4 + 4 + 1 unequal charges on the sphere S² with the Coulomb repulsion 1/r

9 classical particles lie on the unit sphere in ℝ³: 4 of kind A with charge q = 1, 4 of kind B with charge q = 2 and 1 of kind C with charge q = 3. A pair at chord distance r has the energy qq′ times 1/r. Enclose the lowest total energy E₀.

Bounds are rounded outwards (lower ones down, upper ones up). Unless stated otherwise, gaps come from the printed bounds.

With t = x·y = 1 − r²/2, two unit charges have f(t) = 1/(2 − 2t)^(1/2). The zonal polynomials of S² are P₁ = t, P₂ = (3t² − 1)/2, P₃ = (5t³ − 3t)/2, P₄ = (35t⁴ − 30t² + 3)/8, … By the addition theorem, Σ_ij z_i z_j P_k(t_ij) ≥ 0 for any weights z.

First take z = q. Then any h = Σ c_k P_k ≤ f with c₁, c₂, … ≥ 0 gives E₀ ≥ [225c₀ − 29h(1)]/2, as Σq = 15 and Σq² = 29. That is the Delsarte–Yudin problem for M = 225/29 ≈ 7.759 equal particles. If their low multipoles vanished, a particle's partners would have Σ t^j = M⟨t^j⟩ − 1, with the uniform average ⟨t^j⟩, that is −1, 1.5862, −1, 0.5517, … The best h of degree m touches f at the nodes t of their Gauss or Radau rule, with weights w, and proves 14.5 Σ w f. The table uses the unrounded t and w.
m | t (w) | f(t) | lower bound
1 | −0.148 (6.76) | 0.6600 | 64.67
2 | −1 (1.53), 0.102 (5.23) | 0.5000, 0.7461 | 67.65
3 | −0.742 (2.54), 0.210 (4.22) | 0.5357, 0.7956 | 68.393

A single h touches f at the same t for all pairs, whatever their charges. Instead give pairs of the kinds a and b their own h_ab = c_ab + Σ G_k[a, b] P_k ≤ f. If the matrices G_k are positive semidefinite, each multipole term T_k = ½ Σ_ij q_i q_j G_k[a_i, a_j] P_k(t_ij) is nonnegative, and E is a constant plus Σ_pairs qq′(f − h_ab) + Σ T_k. A certificate of degree 3, checked in interval arithmetic, is
h_AA = 0.82351 + 0.5374 P₁ + 0.294 P₂ + 0.1274 P₃
h_AB = 0.81134 + 0.481 P₁ + 0.2278 P₂ + 0.0734 P₃
h_AC = 0.79559 + 0.435 P₁ + 0.1797 P₂ + 0.0467 P₃
h_BB = 0.79384 + 0.4308 P₁ + 0.1766 P₂ + 0.0424 P₃
h_BC = 0.77662 + 0.3895 P₁ + 0.1393 P₂ + 0.0269 P₃
The lone C has no pair of its own, and G_k[C, C] = 0.3522, 0.1099, 0.0172. The G_k pass an exact positivity test, with determinants 6.7×10⁻¹⁰, 5.7×10⁻¹⁰, 1.2×10⁻⁹. The constant is qq′c_ab for each pair, less ½q² Σ_k G_k[a, a] for each particle:
E₀ ≥ 6 × 0.82351 + 32 × 0.81134 + 12 × 0.79559 + 24 × 0.79384 + 24 × 0.77662 − 2 × 0.9588 − 8 × 0.6498 − 4.5 × 0.4793 = 68.86921.

Semidefinite programs give the best certificates. The middle columns are the dual optimum's nearest shell with at least 0.05 partners, as t (partners), and are uncertified.
degree | A around A | A around B | A around C | B around B | B around C | lower bound | seconds
1 | −0.007 (3) | −0.082 (4) | −0.161 (4) | −0.162 (3) | −0.247 (4) | 64.79 | 0.08
2 | 0.313 (2.68) | 0.201 (3.2) | 0.079 (1.86) | 0.073 (2.03) | −0.066 (4) | 67.90 | 0.1
3 | 0.52 (1.79) | 0.356 (1.94) | 0.165 (3.48) | 0.164 (2.38) | −0.049 (2.44) | 68.873 | 0.2
4 | 0.537 (1.23) | 0.35 (2.5) | 0.24 (2.28) | 0.142 (1.86) | −0.003 (2.91) | 68.9255 | 0.3
7 | 0.52 (0.74) | 0.353 (2.68) | 0.236 (2.95) | 0.161 (1.77) | 0.005 (2.3) | 68.9369 | 0.4
14 | 0.52 (0.74) | 0.353 (2.67) | 0.236 (2.96) | 0.161 (1.78) | 0.005 (2.29) | 68.9369 | 0.7

The best of 800 numerical descents (point group C1) has its nearest pairs in these ranges (up to four in a row).
pairs | t (partners) | energy of all such pairs
A around A | 0.54 to 0.53 (1), −0.22 (0.5), −0.52 (0.5), −0.66 to −0.67 (1) | 4.38343
A around B | 0.44 to 0.39 (1.25), 0.32 to 0.29 (1.25), 0.19 (0.25), −0.56 to −0.57 (0.5) | 24.73209
A around C | 0.26 (1), 0.19 (1), −0.72 (1), −0.83 (1) | 7.99827
B around B | 0.22 (0.5), 0.13 (1), −0.61 (0.5), −0.69 (0.5) | 15.77024
B around C | 0.05 to 0.02 (3), −0.79 (1) | 16.10189
So 68.9369 ≤ E₀ ≤ 68.9860. Relative to the correlation energy (the 29.01 saved over random positions), the gap is 2.0% with a single h of degree 3, and with matrices 14% at degree 1, 3.7% at 2, 0.39% at 3, 0.21% at 4, 0.17% at 7 and 0.17% at 14.

From unrounded values, the last gap comes from f − h on AB pairs (33%), T₃ (13%), T₅ (10%), T₄ (9%) and other terms, each no larger (35% in all). In the degree-14 certificate, the top eigenvectors of G₁, G₂, …, times the charges, weight a C 2.35, 1.66, 0.8, −0.32 times as much as an A, against the charge ratio 3.